Lattice gas on a chain with the infinite-range repulsion 64(1/2)ʳ, altered at short range

Each site of an infinite chain holds at most one classical particle, and every pair at distance r costs V(r) = 64(1/2)ʳ, except that V(3) = 16. Bound the least energy per site, E₀, over all configurations of density θ = 2/9, 1/4, 4/9 or 6/11.

Bounds, including those on the terms of a sum, are rounded outwards (lower ones down, upper ones up). Gaps come from the printed bounds.

Number the particles along the chain. The distance from one to its k-th successor is an integer with mean k/θ. If a potential U is convex, Jensen's inequality says that it costs least when that distance takes only the two nearest integers. Summing over k gives Hubbard's lower bound.

Here V = 32, 16, 16, 4, 2, 1, … is not convex, as its second difference is −12 at r = 3. The greatest convex U below V differs from it in U(3) = 10.

Another bound treats distances below R exactly, by a linear program over the frequencies of R-site windows. The positive tail can be dropped, or kept as a convex potential by extending it linearly inwards. For R = 4 the extension is 10, 8 and 6 at r = 1, 2 and 3, which leaves 22, 8 and 10 for the windows. Hubbard's bound on the convex part is then added to theirs.

At θ = 2/9, k = 1 to 2 cost at least (U(4) + U(5))/2 = 3 and U(9) = 0.125 per particle. Each further 2 in k adds 9 to the distances, and all those terms add at least 0.00611. The sum, times θ, gives E₀ ≥ 0.69580. Particles at ⌊k/θ⌋ repeat 100010000 and have just these distances, at all of which U = V, so they are a ground state, and the same series, rounded up, gives E₀ ≤ 0.69581.

At θ = 1/4, k = 1 costs at least U(4) = 4 per particle. Each further step in k adds 4 to the distances, and all those terms add at least 0.2666. The sum, times θ, gives E₀ ≥ 1.0666. Particles at ⌊k/θ⌋ repeat 1000 and have just these distances, at all of which U = V, so they are a ground state, and the same series, rounded up, gives E₀ ≤ 1.0667.

At θ = 4/9, k = 1 to 4 cost at least (3U(2) + U(3))/4 = 14.5, (U(4) + U(5))/2 = 3, (U(6) + 3U(7))/4 = 0.625 and U(9) = 0.125 per particle. Each further 4 in k adds 9 to the distances, and all those terms add at least 0.0347. The sum, times θ, gives E₀ ≥ 8.1265. The most even pattern, 101010100 repeated, has E ≤ 8.7933. Repeating 101010101010101000 does better, with E ≤ 8.2964. So Hubbard's bound leaves a gap of 2.0% of that energy. The table gives the lower bounds from windows, with their gaps.

R | tail dropped | tail kept
4 | 6.2222 (25%) | 8.1265 (2.0%)
6 | 7.7777 (6.3%) | 8.2376 (0.71%)
8 | 8.1666 (1.6%) | 8.2793 (0.21%)
10 | 8.2638 (0.39%) | 8.2932 (0.039%)

So 8.2932 ≤ E₀ ≤ 8.2964.

At θ = 6/11, k = 1 to 6 cost at least (U(1) + 5U(2))/6 ≥ 18.6666, (U(3) + 2U(4))/3 = 6, (U(5) + U(6))/2 = 1.5, (2U(7) + U(8))/3 ≥ 0.4166, (5U(9) + U(10))/6 ≥ 0.1145 and U(11) ≥ 0.0312 per particle. Each further 6 in k adds 11 to the distances, and all those terms add at least 0.0127. The sum, times θ, gives E₀ ≥ 14.586. The most even pattern, 11010101010 repeated, has E ≤ 15.678. Domains that repeat 10 on 2/11 and 111010101010101010 on 9/11 of the chain do better, with E ≤ 15.273. So Hubbard's bound leaves a gap of 4.5%.

R | tail dropped | tail kept
4 | 12.363 (19%) | 15.131 (0.93%)
6 | 14.545 (4.8%) | 15.222 (0.33%)
8 | 15.090 (1.2%) | 15.256 (0.11%)
10 | 15.227 (0.30%) | 15.268 (0.033%)

So 15.268 ≤ E₀ ≤ 15.273.

The linear programs took 0.3 s.